Cutting a 12-site piece of the triangular lattice into fragments: lower bounds in the extended Hubbard model

The sites, with one orbital each, lie on a triangular grid:

   1           2
 3   4   5   6
       7       8
     9  10  11
      12

The 16 nearest-neighbour bonds are 3–4–5–6, 9–10–11, 1–3, 1–4, 2–6, 4–7, 5–7, 6–8, 7–9, 7–10, 8–11, 9–12 and 10–12. The Hamiltonian is H = −t Σ hᵢⱼ + U Σ nᵢ↑nᵢ↓ + V Σ (nᵢ − 1)(nⱼ − 1), where hᵢⱼ = Σσ (c†ᵢσ cⱼσ + h.c.) hops along a bond. Here t = 1, U = 8 and V = 2 on the bonds, so energies are in units of t.

We bound E₀, the lowest energy of this finite lattice model with 12 electrons, using interacting pieces of at most five sites.

Bounds are rounded outwards (lower ones down, upper ones up, after a tiny safety margin that can shift even round values). Gaps and percentages come from the printed numbers.

From above, the best determinant found, which breaks spin symmetry with |n↑ − n↓| up to 0.95, gives −4.183 and a Lanczos vector of spin 0 over 853,776 determinants gives E₀ ≤ −5.389, with a hopping energy of −9.74. For a lower bound, put xᵢ = nᵢ − 1 and qᵢ = xᵢ²/2. Since Σxᵢ = 0, the on-site terms equal 8Σqᵢ, and any multiple μΣxᵢ can be subtracted. If H is cut into pieces, E₀ is at least the sum of their lowest eigenvalues, each taken over all electron numbers N and spins S (Anderson's bound).

Start with the bonds. Each term is shared equally among those of the 16 pieces that contain it. Here μ = 0. Like pieces share a row.

piece | how many | N, S | energy ≥
−h₁₃ + 4(q₁ + q₃) + 2x₁x₃ | 2 | 2, 0 | −1.2361
−h₁₄ + 4q₁ + 2q₄ + 2x₁x₄ | 4 | 2, 0 | −1.5616
−h₂₆ + 8q₂ + (8/3)q₆ + 2x₂x₆ | 1 | 2, 0 | −0.9368
−h₄₅ + 2q₄ + (8/3)q₅ + 2x₄x₅ | 4 | 2, 0 | −1.8403
−h₄₇ + 2(q₄ + q₇) + 2x₄x₇ | 2 | 2, 0 | −2.0001
−h₅₆ + (8/3)(q₅ + q₆) + 2x₅x₆ | 1 | 2, 0 | −1.6943
−h₆₈ + (8/3)q₆ + 4q₈ + 2x₆x₈ | 2 | 2, 0 | −1.4416

So E₀ ≥ −2×1.2361 − 4×1.5616 − 0.9368 − 4×1.8403 − 2×2.0001 − 1.6943 − 2×1.4416 = −25.5943. The pieces' ground states disagree: ⟨q₆⟩ is 0.090 in {2, 6} but 0.209 in {5, 6} (the symmetry-averaged trial state has 0.072). Moving a little of a term to the piece where it contributes the higher energy raises the sum.

The next table tunes the shares, then adds a free-electron piece that spans the whole graph (its minimum is −Σ|one-electron levels|), and then lets overlapping pieces trade terms Sᵢ·Sⱼ, xᵢxⱼ and longer hops that cancel in the sum. Each entry has its own tuned μ. A piece that lies inside a larger one is dropped.

pieces | how many | sites in each | equal | tuned | free piece | trades | gap/hopping energy | seconds
bonds | 16 | 2 | −25.60 | −24.99 | −14.24 | −14.24 | 91% | 1.6
stars (a site and its neighbours) | 7 | 3–5 | −8.30 | −6.31 | −6.31 | −6.26 | 8.9% | 4.2
connected triples | 24 | 3 | −13.98 | −9.13 | −8.99 | −8.89 | 36% | 8.1
connected sets of four | 38 | 4 | −13.33 | −6.85 | −6.85 | −6.69 | 13% | 39

For the stars, the three steps remove 68%, 0% and 2% of the equal shares' gap.

Here is a whole certificate on the stars, with the shares from the column “tuned” rounded. Here μ = 0.29. A piece's slack is its mean in the trial state less its bound.

piece | copies | N, S | energy ≥ | slack
−(h₁₃ + h₁₄ + h₃₄) − 0.46h₄₅ − 0.44h₄₇ − 0.29h₅₇ + 8(q₁ + q₃) + 6.51q₄ + 0.85q₅ + 0.43q₇ − 0.29(x₁ + x₃) − 0.14x₄ − 0.15x₅ − 0.11x₇ + 2(x₁x₃ + x₁x₄ + x₃x₄) + 0.85x₄x₅ + 0.81x₄x₇ − 0.47x₅x₇ | 1 | 5, 1/2 | −1.430 | 0.115
−h₂₆ − 0.72h₅₆ − 0.66h₆₈ + 8q₂ + 0.19q₅ + 7.71q₆ + 0.62q₈ − 0.29x₂ − 0.12x₅ − 0.34x₆ − 0.15x₈ + 2x₂x₆ + 0.76x₅x₆ + 1.04x₆x₈ | 1 | 5, 1/2 | −1.167 | 0.185
−0.38h₄₅ − 0.15h₄₇ − 0.28h₅₆ − 0.33h₅₇ + 0.65q₄ + 5.85q₅ + 0.28q₆ + 0.61q₇ − 0.09x₄ + 0.02x₅ + 0.05x₆ − 0.05x₇ + 0.92x₄x₅ + 0.03x₄x₇ + 1.24x₅x₆ + 1.13x₅x₇ | 1 | 4, 0 | −0.441 | 0.126
−0.16h₄₅ − 0.41h₄₇ − 0.38h₅₇ − 0.29h₇₉ − 0.34h₇,₁₀ − 0.07h₉,₁₀ + 0.84q₄ + 1.11q₅ + 6.17q₇ + 0.63q₉ + 0.29q₁₀ − 0.06x₄ − 0.04x₅ + 0.15x₇ + 0.03x₉ + 0.01x₁₀ + 0.23x₄x₅ + 1.16x₄x₇ + 1.34x₅x₇ + 1.24x₇x₉ + 0.73x₇x₁₀ − 0.03x₉x₁₀ | 1 | 8, 0 | −0.587 | 0.201
−0.34h₆₈ − 0.39h₈,₁₁ + 0.01q₆ + 5.96q₈ + 0.69q₁₁ − 0.07x₈ − 0.04x₁₁ + 0.96x₆x₈ + 1.01x₈x₁₁ | 1 | 4, 0 | −0.371 | 0.090
−0.71h₇₉ − 0.66h₇,₁₀ − 0.93h₉,₁₀ − (h₉,₁₂ + h₁₀,₁₂) − 0.45h₁₀,₁₁ + 0.79q₇ + 7.37q₉ + 7.78q₁₀ + 0.22q₁₁ + 8q₁₂ − 0.28x₇ − 0.32x₉ − 0.26x₁₀ + 0.08x₁₁ − 0.29x₁₂ + 0.76x₇x₉ + 1.27x₇x₁₀ + 2.03x₉x₁₀ + 2(x₉x₁₂ + x₁₀x₁₂) + 1.38x₁₀x₁₁ | 1 | 6, 0 | −1.708 | 0.113
−0.61h₈,₁₁ − 0.55h₁₀,₁₁ + 1.42q₈ − 0.07q₁₀ + 7.09q₁₁ − 0.07x₈ − 0.04x₁₀ − 0.33x₁₁ + 0.99x₈x₁₁ + 0.62x₁₀x₁₁ | 1 | 4, 0 | −0.636 | 0.121

So E₀ ≥ −1.430 − 1.167 − 0.441 − 0.587 − 0.371 − 1.708 − 0.636 = −6.340. The slacks add up to 0.951, which is this certificate's gap, and 21% of that lies in the piece on {4, 5, 7, 9, 10}. The best entry in the table of all the cuts gives −6.26 ≤ E₀ ≤ −5.389.